Forces and potentials from energy bounds for ¹A₁, ³B₂ and ¹B₂ in He₂H³⁺ (isosceles triangle with apex angle 120°, R = 0.8 bohr)

Two electrons move in the continuum around fixed nuclei: He(1) and He(2) are each a distance R from H, at an angle of 120°, where R = 0.8. In atomic units Ĥ = h₁ + h₂ + 1/r₁₂, with h = −∇²/2 − 2/r_He(1) − 1/r_H − 2/r_He(2). Energies omit the nuclear repulsion, 2·2/0.8 + 4/1.3856 ≈ 7.887. The point group is C2v, with He(1) at (0, 0.69, −0.08), H at (0, 0, 0.32) and He(2) at (0, −0.69, −0.08). In each of the sectors ¹A₁ (totally symmetric), ³B₂ (transforming like y) and ¹B₂, the levels are E₀ ≤ E₁ ≤ …, with each multiplet counted once. What does an enclosure of E₀ prove about the exact state?

Bounds are rounded outwards (lower ones and ρ down, upper ones up), and the factor 2λ + 2c − s is rounded up. Relative widths come from the printed numbers.

Certified lower bounds on the levels of h include −5.248 (1a₁), −3.843 (1b₂), −2.494 (2a₁), −1.485 (2b₂) and −1.427 (3b₂). Their sums bound the levels of Ĥ, as the repulsion is positive. Bazley's projection, 1/r₁₂ ≥ (Q r₁₂ Q)⁻¹ with Q spanned by the pairs of 36 orbitals, restores part of it:

sector | some low configurations without repulsion | Bazley's E₀ ≥ | Bazley's E₁ ≥
¹A₁ | (1a₁)² −10.496, 1a₁ 2a₁ −7.742, (1b₂)² −7.686 | −9.394 | −6.937
³B₂ | 1a₁ 1b₂ −9.091, 1a₁ 2b₂ −6.733, 1a₁ 3b₂ −6.675 | −8.353 | −6.298
¹B₂ | 1a₁ 1b₂ −9.091, 1a₁ 2b₂ −6.733, 1a₁ 3b₂ −6.675 | −7.877 | −6.270

A normalized ψ of K correlated Gaussians has λ = ⟨Ĥ⟩ and r = (Ĥ − λ)ψ. Even with half its kinetic energy, h is certified to stay above −7.2. So with T the electrons' kinetic energy and any s > 0, Ĥ + c ≥ (T + s)/2 for c = 14.4 + s/2. Given ρ ≤ E₁ and μ ≥ ⟨r|(Ĥ + c)⁻¹|r⟩, the weighted Temple inequality bounds λ − E₀ by ε = μ(ρ + c)/(ρ − λ). Where Bazley's bound on E₀ is closer, ε is the distance to that. The part χ of ψ orthogonal to the exact state lies above ρ and has ⟨χ|Ĥ − E₀|χ⟩ ≤ ε, so ‖χ‖² ≤ b = ε/(ρ − λ) and ⟨χ|T|χ⟩ ≤ τ = 2ε + (2λ + 2c − s)b. By hydrogen's inequality ⟨χ|1/r|χ⟩ ≤ ‖χ‖‖∇χ‖, its 1/r₁₂ is at most √(bτ), and its Σ1/r over both electrons twice that. For an operator A ≥ 0, √⟨A⟩ obeys the triangle inequality, so the exact mean lies between the two values (√⟨ψ|A|ψ⟩ ± √⟨χ|A|χ⟩)², once the larger is divided by 1 − b. Each step is rounded outwards, with μ covering the rounding of λ, and each ± has one more unit in its last digit for the rounding of the root before it.

¹A₁ has ρ = −6.937, s = 2 and c = 15.4. Some smaller bases give:

K | λ | μ | ε | b | τ | √(T in ψ) ± √τ | exact T
32 | −9.33826 | 0.00110 | 0.00388 | 0.00162 | 0.0242 | 2.049 ± 0.157 | [3.5, 4.9]
64 | −9.338625 | 0.000116 | 0.000409 | 0.000171 | 0.00256 | 2.0494 ± 0.0507 | [3.99, 4.42]
128 | −9.3386624 | 1.16×10⁻⁵ | 0.0000409 | 1.71×10⁻⁵ | 0.000256 | 2.0494 ± 0.0161 | [4.13, 4.27]

At K = 256 (92 s), λ = −9.33866593 and μ = 1.64×10⁻⁶. Rounding up, ε = 0.00000578, b = 0.00000578/2.40166593 = 2.41×10⁻⁶, τ = 2·0.00000578 + 10.13·2.41×10⁻⁶ = 3.60×10⁻⁵ and √(bτ) = 9.32×10⁻⁶.

A | mean in ψ | its root ± √(bound in χ) | exact mean | relative width
T | 4.199924 | 2.04937 ± 0.00601 | [4.175, 4.225] | 1.2%
1/r₁₂ | 1.061454 | 1.03027 ± 0.00307 | [1.055, 1.068] | 1.2%
Σ1/r_He(1) | 2.880889 | 1.69732 ± 0.00433 | [2.866, 2.896] | 1.0%
Σ1/r_H | 3.076489 | 1.75399 ± 0.00433 | [3.061, 3.092] | 1.0%

³B₂ has ρ = −6.298, s = 5 and c = 16.9. Some smaller bases give:

K | λ | μ | ε | b | τ | √(T in ψ) ± √τ | exact T
32 | −8.33813 | 0.000739 | 0.00385 | 0.00189 | 0.0307 | 2.336 ± 0.177 | [4.6, 6.4]
64 | −8.338409 | 6.99×10⁻⁵ | 0.000364 | 0.000179 | 0.00290 | 2.3356 ± 0.0540 | [5.20, 5.72]
128 | −8.3384331 | 8.48×10⁻⁶ | 0.0000441 | 2.17×10⁻⁵ | 0.000352 | 2.3356 ± 0.0189 | [5.36, 5.55]

At K = 256 (93 s), λ = −8.33843598 and μ = 1.25×10⁻⁶. Rounding up, ε = 0.00000650, b = 0.00000650/2.04043598 = 3.19×10⁻⁶, τ = 2·0.00000650 + 12.13·3.19×10⁻⁶ = 5.17×10⁻⁵ and √(bτ) = 1.29×10⁻⁵.

A | mean in ψ | its root ± √(bound in χ) | exact mean | relative width
T | 5.454916 | 2.33558 ± 0.00721 | [5.421, 5.489] | 1.2%
1/r₁₂ | 0.728702 | 0.85364 ± 0.00361 | [0.722, 0.735] | 1.8%
Σ1/r_He(1) | 2.975992 | 1.72511 ± 0.00509 | [2.958, 2.994] | 1.2%
Σ1/r_H | 2.618088 | 1.61805 ± 0.00509 | [2.601, 2.635] | 1.3%

¹B₂ has ρ = −6.27, s = 5 and c = 16.9. Some smaller bases give:

K | λ | μ | ε | b | τ | √(T in ψ) ± √τ | exact T
32 | −7.7839 | 0.00153 | 0.0108 | 0.00714 | 0.117 | 2.194 ± 0.344 | [3.4, 6.5]
64 | −7.78449 | 0.000163 | 0.00115 | 0.000760 | 0.0124 | 2.194 ± 0.113 | [4.33, 5.33]
128 | −7.784553 | 1.76×10⁻⁵ | 0.000124 | 8.19×10⁻⁵ | 0.00134 | 2.1938 ± 0.0368 | [4.65, 4.98]

At K = 256 (88 s), λ = −7.7845593 and μ = 2.52×10⁻⁶. Rounding up, ε = 0.0000177, b = 0.0000177/1.5145593 = 1.17×10⁻⁵, τ = 2·0.0000177 + 13.24·1.17×10⁻⁵ = 0.000191 and √(bτ) = 4.73×10⁻⁵.

A | mean in ψ | its root ± √(bound in χ) | exact mean | relative width
T | 4.81257 | 2.1938 ± 0.0140 | [4.75, 4.88] | 2.7%
1/r₁₂ | 1.181380 | 1.08691 ± 0.00689 | [1.166, 1.197] | 2.6%
Σ1/r_He(1) | 2.783001 | 1.66823 ± 0.00974 | [2.750, 2.816] | 2.4%
Σ1/r_H | 2.646508 | 1.62681 ± 0.00974 | [2.614, 2.679] | 2.5%

The total energy E is E₀ ∈ [λ − ε, λ] plus the centres' own [7.8867, 7.8868]. The virial theorem gives the force on a uniform stretch, −R dE/dR = E + ⟨T⟩:

state | E | E + ⟨T⟩ | dE/dR | the frame tends to
¹A₁ | [−1.4520, −1.4518] | [2.7230, 2.7732] | [−3.467, −3.403] | expand
³B₂ | [−0.4518, −0.4516] | [4.9692, 5.0374] | [−6.297, −6.211] | expand
¹B₂ | [0.1021, 0.1023] | [4.8521, 4.9823] | [−6.23, −6.06] | expand

The exact means are ordered (with overlapping ones in braces) as follows.
T: ¹A₁ < ¹B₂ < ³B₂
1/r₁₂: ³B₂ < ¹A₁ < ¹B₂
Σ1/r_He(1): ¹B₂ < ¹A₁ < ³B₂
Σ1/r_H: {³B₂, ¹B₂} < ¹A₁